Is there a gap in a qutrit chain with the moves 112 ↔ 220 and 212 ↔ 221?

Each site of an infinite chain has the states |0⟩, |1⟩, |2⟩, and H = Σhᵢ, where hᵢ acts on 3 consecutive sites as P₁ + P₂, with orthogonal projectors on
P₁: 2|112⟩ − 3|220⟩
P₂: |212⟩ − |221⟩
Bound Δ, the infimum of the positive spectrum over all finite defects and domain walls between zero-energy states.

Lower bounds on the levels εₘ are rounded down.

The moves conserve the count N(1) + 2N(2). Up to period 3, the repeating patterns on which no term acts are 0, 1, 2, 01, 02, 001, 002, 011, 012 and 021.

On 4 sites, h₁+h₂ splits the strings on which it acts into connected classes:
0112 0220 (and 9 more with this spectrum): [[4,−6], [−6,9]]/13, eigenvalues 0, 1
2122 2212 2221: [[1,−1,0], [−1,2,−1], [0,−1,1]]/2, eigenvalues 0, 1/2, 3/2

On 5 sites, h₁+h₂+h₃ has these classes:
00112 00220 (and 33 more with this spectrum): [[4,−6], [−6,9]]/13, eigenvalues 0, 1
02122 02212 02221 (and 1 more with this spectrum): [[1,−1,0], [−1,2,−1], [0,−1,1]]/2, eigenvalues 0, 1/2, 3/2
11112 11220 22020: [[4,−6,0], [−6,13,−6], [0,−6,9]]/13, eigenvalues 0, 7/13, 19/13
11212 11221 22012 22021: [[21,−13,−12,0], [−13,21,0,−12], [−12,0,18,0], [0,−12,0,18]]/26, characteristic polynomial x(x − 1)(13x² − 26x + 9), eigenvalues 0, (13 − 2√13)/13, 1, (13 + 2√13)/13
21112 21220 22120 22210: [[8,−12,0,0], [−12,31,−13,0], [0,−13,26,−13], [0,0,−13,13]]/26, characteristic polynomial x(x − 1)(52x² − 104x + 21), eigenvalues 0, (26 − √403)/26, 1, (26 + √403)/26
21212 21221 22112 22121 22211 22220: [[26,−13,−13,0,0,0], [−13,26,0,−13,0,0], [−13,0,21,0,0,−12], [0,−13,0,26,−13,0], [0,0,0,−13,13,0], [0,0,−12,0,0,18]]/26, characteristic polynomial x(x − 1)(208x⁴ − 832x³ + 1060x² − 456x + 49), eigenvalues 0, 0.159, 0.556, 1, 1.44, …
21222 22122 22212 22221: [[1,−1,0,0], [−1,2,−1,0], [0,−1,2,−1], [0,0,−1,1]]/2, characteristic polynomial x(x − 1)(2x² − 4x + 1), eigenvalues 0, (2 − √2)/2, 1, (2 + √2)/2

Lower bounds. Let εₘ be the least nonzero level of m consecutive terms with open ends. Terms more than 2 apart commute, so their products are ≥ 0, and ‖h‖ ≤ 1. Squaring the block and adding its translates, as Knabe did, then gives Δ ≥ (mεₘ − 2²)/(m − 2), which no length below makes positive. A semidefinite program also looks for a γ for which H² − γH splits into positive m-term pieces and positive distant products, so Δ ≥ γ.
m | largest matrix | εₘ ≥ | in the class of | unknowns in the program | γ | seconds
3 | 6 | 0.1594 | 21212 | 13 | fails (≈ −0.66) | 0.04
4 | 11 | 0.1134 | 212122 | 76 | fails (≈ −0.51) | 0.09
5 | 22 | 0.0378 | 2121212 | 372 | fails (≈ −0.16) | 0.4
6 | 45 | 0.0309 | 21212122 | – | not run | 0.2

Upper bounds. H maps a finite defect in such patterns only to other shapes and positions of it, and any positive level among these is at least Δ (z is the Bloch phase per step, tried at ±1). A search of hundreds of defects for low levels gave these examples:
- …000 22 000… and …000 112 000… form a closed class, which stays in place. On it 13H = [[9,−6], [−6,4]]. Here there is 1 zero mode, and the next level is 1.
- …111 2 2020… only hops, in steps of 2. On it 13H = 13 − 6z − 6z⁻¹. At z = 1 this is 1/13.
- …222 1 222… only hops, in steps of 1. On it 2H = 2 − z − z⁻¹. Its rank is 0 at z = 1 but 1 at z = −1. So a band rises continuously from zero, as about 0.50 times the squared change in wave number.

Hence Δ = 0, and no block of any length could give a positive bound.